Lowest level of a quantum-well structure with 500 meV barriers

In this cross-section the outer rectangles reach to infinity. The inner columns are 5, 4 and 3 nm wide, and the inner rows, from the top, 6 and 8 nm high.

  1    2    3    4    5
  6   [7]  [8]   9   10
[11] [12] [13] [14]  15
 16  [17]  18  [19]  20

Brackets mark the well material, with V = 0 and effective mass m = 0.04. Elsewhere V = 500 meV and m = 0.08. Bound the lowest level E of −∇·c∇ + V in the plane, where c = (38.1/m) meV·nm², and its binding energy below the continuum of the quantum wells. Then bound the probabilities of some well-occupied rectangles.

Bounds, including those on the binding energy and probabilities, are rounded outwards (lower ones down, upper ones up). Gaps, binding energies and the probabilities' ranges come from the printed bounds.

In meV and nm, c = 952.5 in the well and 476.3 outside. Motion along any one column or row costs at least that line's one-dimensional lowest level ε.

line | well widths | ε ≥
column 1, 6, 11, 16 | 8 nm | 67.1
column 2, 7, 12, 17 | unbounded | 0
column 3, 8, 13, 18 | 14 nm | 29.4
column 4, 9, 14, 19 | unbounded | 0
column 5, 10, 15, 20 | no well | 500
row 1, 2, 3, 4, 5 | no well | 500
row 6, 7, 8, 9, 10 | 9 nm | 57
row 11, 12, 13, 14, 15 | unbounded | 0
row 16, 17, 18, 19, 20 | 5 nm and 3 nm | 121.7

The outermost lines put the continuum's edge between 67.194 and 67.195. With ε as the potential along the other axis, and the smaller c throughout, the adiabatic bound is E ≥ 29.1 by columns and 27.2 by rows. Hard walls around an 8 nm strip give E ≤ 952.5×π²/64 ≤ 146.9, too high to show binding.

Hersch's method gives each shared border its own number p, and adds p∫ψ² over that border to the energy on one side and −p∫ψ² on the other, which changes nothing in total. Each rectangle then separates into intervals with these Robin coefficients at their ends (c∂ψ/∂n + pψ = 0), and E is at least the lowest rectangle's level. The table gives each interval's two coefficients and its ground state, with rounded constants and coordinates measured within the rectangle, and adds up the exact levels, each rounded down.

rectangle | x ends: ground state | y ends: ground state | level ≥
1 | (open, −450): exp(0.945x) | (−40, open): exp(−0.0840y) | 500 − 425.2 − 3.4 = 71.4
2 | (450, 30): sin(0.296x + 0.30) | (−480, open): exp(−1.01y) | 500 + 41.5 − 483.8 = 57.7
3 | (−30, 420): sin(0.262(4−x) + 0.29) | (−470, open): exp(−0.987y) | 500 + 32.5 − 463.9 = 68.6
4 | (−420, 450): sinh(0.882(3−x) + 1.7) | (−180, open): exp(−0.378y) | 500 − 370.2 − 68.1 = 61.7
5 | (−450, open): exp(−0.945x) | (−90, open): exp(−0.189y) | 500 − 425.2 − 17.1 = 57.7
6 | (open, −260): exp(0.546x) | (−380, 40): cosh(0.798(6−y) + 0.11) | 500 − 142.0 − 303.3 = 54.7
7 | (260, 40): cos(0.218x − 0.90) | (−90, 480): sin(0.106(6−y) + 0.21) | 45.1 + 10.6 = 55.7
8 | (−40, 400): sin(0.224(4−x) + 0.49) | (−100, 470): sin(0.0850(6−y) + 0.17) | 47.7 + 6.8 = 54.5
9 | (−400, 320): cosh(0.841(3−x) + 1.1) | (−220, 180): cosh(0.462(6−y) + 1.1) | 500 − 337.0 − 101.8 = 61.2
10 | (−320, open): exp(−0.672x) | (−330, 90): cosh(0.693(6−y) + 0.28) | 500 − 215.1 − 228.8 = 56.1
11 | (open, −90): exp(0.0945x) | (400, 380): sin(0.254y + 0.54) | −8.6 + 61.3 = 52.7
12 | (90, 50): cos(0.165x − 0.52) | (180, 90): cos(0.169y − 0.84) | 26.0 + 27.1 = 53.1
13 | (−50, 180): cos(0.143x + 0.35) | (320, 100): sin(0.193y + 0.52) | 19.4 + 35.5 = 54.9
14 | (−180, 470): sin(0.0794(3−x) + 0.16) | (340, 220): sin(0.226y + 0.56) | 6.0 + 48.4 = 54.4
15 | (−470, open): exp(−0.987x) | (150, 330): sin(0.261(8−y) + 0.36) | 500 − 463.9 + 32.4 = 68.5
16 | (open, −230): exp(0.483x) | (open, −400): exp(0.840y) | 500 − 111.1 − 336.0 = 52.9
17 | (230, 320): cos(0.302x − 0.67) | (open, −180): exp(0.189y) | 87.0 − 34.1 = 52.9
18 | (−320, −220): cosh(0.697(4−x) − 0.80) | (open, −320): exp(0.672y) | 500 − 231.7 − 215.1 = 53.2
19 | (220, 430): cos(0.432x − 0.49) | (open, −340): exp(0.357y) | 178.1 − 121.4 = 56.7
20 | (−430, open): exp(−0.903x) | (open, −150): exp(0.315y) | 500 − 388.3 − 47.3 = 64.4

Hence E ≥ 52.7, set by rectangle 11. Subdividing tightens this. Each row below uses the optimal p on its grid for the lower bound, and Rayleigh–Ritz with piecewise biquadratic functions for the upper one. Those end in exponential tails.

parts per inner side | per open side | numbers p | lower | upper | gap/binding | time
1 | 1 | 31 | 53.88 | 64.18 | 102% | 6 ms
2 | 2 | 142 | 56.20 | 57.51 | 13% | 20 ms
4 | 4 | 604 | 56.77 | 57.11 | 3.4% | 60 ms
8 | 8 | 2488 | 56.981 | 57.067 | 0.85% | 0.4 s
16 | 17 | 10676 | 57.040 | 57.063 | 0.23% | 3.7 s

It binds by 10.131 to 10.155 meV (the table divides by the first), where the adiabatic bound allows 38.1 and the certificate 14.5.

Add a potential ±v where the ground state has probability P. As a trial state it gives E(±v) ≤ E ± vP, so with E ≤ 57.063, Hersch's lower bounds on E(+v) and E(−v) confine P.

place | v | E(+v) ≥ | E(−v) ≥ | proved range of P | best trial state
12 | 5 | 58.544 | 55.356 | 29.6% to 34.2% | 31.9%
11 | 2 | 57.469 | 56.454 | 20.3% to 30.5% | 25.4%
13 | 5 | 57.827 | 56.084 | 15.2% to 19.6% | 17.4%
7 | 5 | 57.408 | 56.528 | 6.9% to 10.7% | 8.8%
the barrier | 5 | 57.133 | 56.827 | 1.4% to 4.8% | 3.1%